A one-dimensional mixture of three Bose gases and one Fermi gas with contact repulsion

Spinless particles fill an infinite line, with ħ = 1, total density 1 and pair potentials λc δ(x − x′). We bound the ground-state energy per particle, E, at λ = 0.05, 0.2, 1 and 2.

Species | Density | Mass | c with A | c with B | c with C | c with D
A (boson) | 0.1 | 1 | 2 | 2 | 1 | 0
B (boson) | 0.4 | 1 | 2 | 5 | 1 | 2
C (boson) | 0.4 | 1 | 1 | 1 | 6 | 1
D (fermion) | 0.1 | 1 | 0 | 2 | 1 | –

Bounds on E and e(γ) are rounded outwards (lower ones down, upper ones up). Gaps come from the printed numbers.

A Lieb–Liniger gas of density n, inverse mass μ and coupling g has the energy density μn³e(γ)/2, with γ = g/(μn). Here e rises from γ at weak coupling to π²/3, and is enclosed from its integral equation, at the unrounded γ. The lowest state of any symmetry is bosonic, so this is a lower bound for any set of species that share μ and g. Split H into such pieces, where the μ's of those that hold a species add to at most its 1/mass, and the g's of those that hold a pair to at most its λc. The pieces' energies add to a lower bound. Like fermions never meet, so their coupling counts as ∞.

λ | Piece | n | μ | g | γ | e(γ) ≥ | Energy
0.05 | ABC | 0.9 | 0.25 | 0.05 | 0.222 | 0.1809 | 0.016485
0.05 | AB | 0.5 | 0.24 | 0.05 | 0.417 | 0.3136 | 0.004704
0.05 | BD | 0.5 | 0.34 | 0.1 | 0.588 | 0.4189 | 0.008902
0.05 | CD | 0.5 | 0.15 | 0.05 | 0.667 | 0.4640 | 0.004350
0.05 | B | 0.4 | 0.17 | 0.05 | 0.735 | 0.5022 | 0.002732
0.05 | C | 0.4 | 0.6 | 0.2 | 0.833 | 0.5547 | 0.010650
0.05 | D | 0.1 | 0.51 | ∞ | ∞ | 3.289 | 0.000839
So E ≥ 0.04866.
0.2 | ABC | 0.9 | 0.27 | 0.2 | 0.823 | 0.5493 | 0.05406
0.2 | AB | 0.5 | 0.2 | 0.2 | 2.00 | 1.050 | 0.01313
0.2 | BD | 0.5 | 0.39 | 0.4 | 2.05 | 1.067 | 0.02601
0.2 | CD | 0.5 | 0.18 | 0.2 | 2.22 | 1.124 | 0.01265
0.2 | B | 0.4 | 0.14 | 0.2 | 3.57 | 1.491 | 0.00668
0.2 | C | 0.4 | 0.55 | 0.8 | 3.64 | 1.506 | 0.02651
0.2 | D | 0.1 | 0.43 | ∞ | ∞ | 3.289 | 0.00071
So E ≥ 0.1397.
1 | ABC | 0.9 | 0.42 | 1 | 2.65 | 1.254 | 0.1920
1 | AB | 0.5 | 0.19 | 1 | 10.5 | 2.346 | 0.0279
1 | BD | 0.5 | 0.38 | 2 | 10.5 | 2.346 | 0.0557
1 | CD | 0.5 | 0.27 | 1 | 7.41 | 2.086 | 0.0352
1 | B | 0.4 | 0.01 | 1 | 250 | 3.237 | 0.0010
1 | C | 0.4 | 0.31 | 4 | 32.3 | 2.918 | 0.0289
1 | D | 0.1 | 0.35 | ∞ | ∞ | 3.289 | 0.0006
So E ≥ 0.341.
2 | ABC | 0.9 | 0.59 | 2 | 3.77 | 1.535 | 0.3301
2 | AB | 0.5 | 0.14 | 1.94 | 27.7 | 2.864 | 0.0251
2 | BD | 0.5 | 0.27 | 4 | 29.6 | 2.888 | 0.0487
2 | CD | 0.5 | 0.37 | 2 | 10.8 | 2.365 | 0.0547
2 | A | 0.1 | 0.27 | 0.06 | 2.22 | 1.124 | 0.0002
2 | C | 0.4 | 0.04 | 8 | 500 | 3.263 | 0.0042
2 | D | 0.1 | 0.36 | ∞ | ∞ | 3.289 | 0.0006
So E ≥ 0.463. Unused coupling: AB 0.06, BB 2.06.

From above, a group of species shares one Lieb–Liniger wavefunction, with μ averaged over its particles and g over its pairs. Groups that overlap are independent, and add the mean field λc n n′ for each two of their species. Separate domains divide the line; n is then the density inside one, and its energy is weighted by its share.

λ | Group | Domain (share) | n | μ | g | γ | e(γ) ≤ | Energy
0.05 | A | 1 (1) | 0.1 | 1 | 0.1 | 1.00 | 0.6393 | 0.000320
0.05 | B | 1 (1) | 0.4 | 1 | 0.25 | 0.625 | 0.4404 | 0.014093
0.05 | C | 1 (1) | 0.4 | 1 | 0.3 | 0.750 | 0.5103 | 0.016330
0.05 | D | 1 (1) | 0.1 | 1 | ∞ | ∞ | 3.290 | 0.001645
Mean field adds 0.020000, so E ≤ 0.05239.
0.2 | A | 1 (1) | 0.1 | 1 | 0.4 | 4.00 | 1.5845 | 0.00079
0.2 | B | 1 (1) | 0.4 | 1 | 1 | 2.50 | 1.2119 | 0.03878
0.2 | C | 1 (1) | 0.4 | 1 | 1.2 | 3.00 | 1.3522 | 0.04327
0.2 | D | 1 (1) | 0.1 | 1 | ∞ | ∞ | 3.2899 | 0.00164
Mean field adds 0.08000, so E ≤ 0.1645.
1 | A | 1 (0.18) | 5/9 | 1 | 2 | 3.60 | 1.499 | 0.0231
1 | D | 1 (0.18) | 5/9 | 1 | ∞ | ∞ | 3.290 | 0.0508
1 | B | 2 (0.82) | 20/41 | 1 | 5 | 10.3 | 2.329 | 0.1108
1 | C | 2 (0.82) | 20/41 | 1 | 6 | 12.3 | 2.451 | 0.1166
Mean field adds 0.1951, so E ≤ 0.497.
2 | A | 1 (0.17) | 10/17 | 1 | 4 | 6.80 | 2.020 | 0.0349
2 | D | 1 (0.17) | 10/17 | 1 | ∞ | ∞ | 3.290 | 0.0569
2 | B | 2 (0.83) | 40/83 | 1 | 10 | 20.8 | 2.742 | 0.1274
2 | C | 2 (0.83) | 40/83 | 1 | 12 | 24.9 | 2.822 | 0.1311
Mean field adds 0.3855, so E ≤ 0.736.

Method | λ = 0.05 | λ = 0.2 | λ = 1 | λ = 2
E ≥, pieces of one species (0.04 s per λ) | 0.03238 | 0.0844 | 0.164 | 0.186
E ≥, pieces of up to two species (0.09 s) | 0.04681 | 0.1326 | 0.307 | 0.397
E ≥, pieces of up to three species (0.1 s) | 0.04866 | 0.1397 | 0.341 | 0.463
E ≥, pieces of up to four species (0.1 s) | 0.04866 | 0.1397 | 0.341 | 0.463
E ≤, all independent | 0.05239 | 0.1645 | 0.565 | 0.987
E ≤, one group | 1.64494 | 1.6450 | 1.645 | 1.645
E ≤, all apart | 0.13621 | 0.3694 | 0.918 | 1.173
E ≤, best grouping | 0.05239 | 0.1645 | 0.497 | 0.736
best gap/upper bound | 7.1% | 15% | 31% | 37%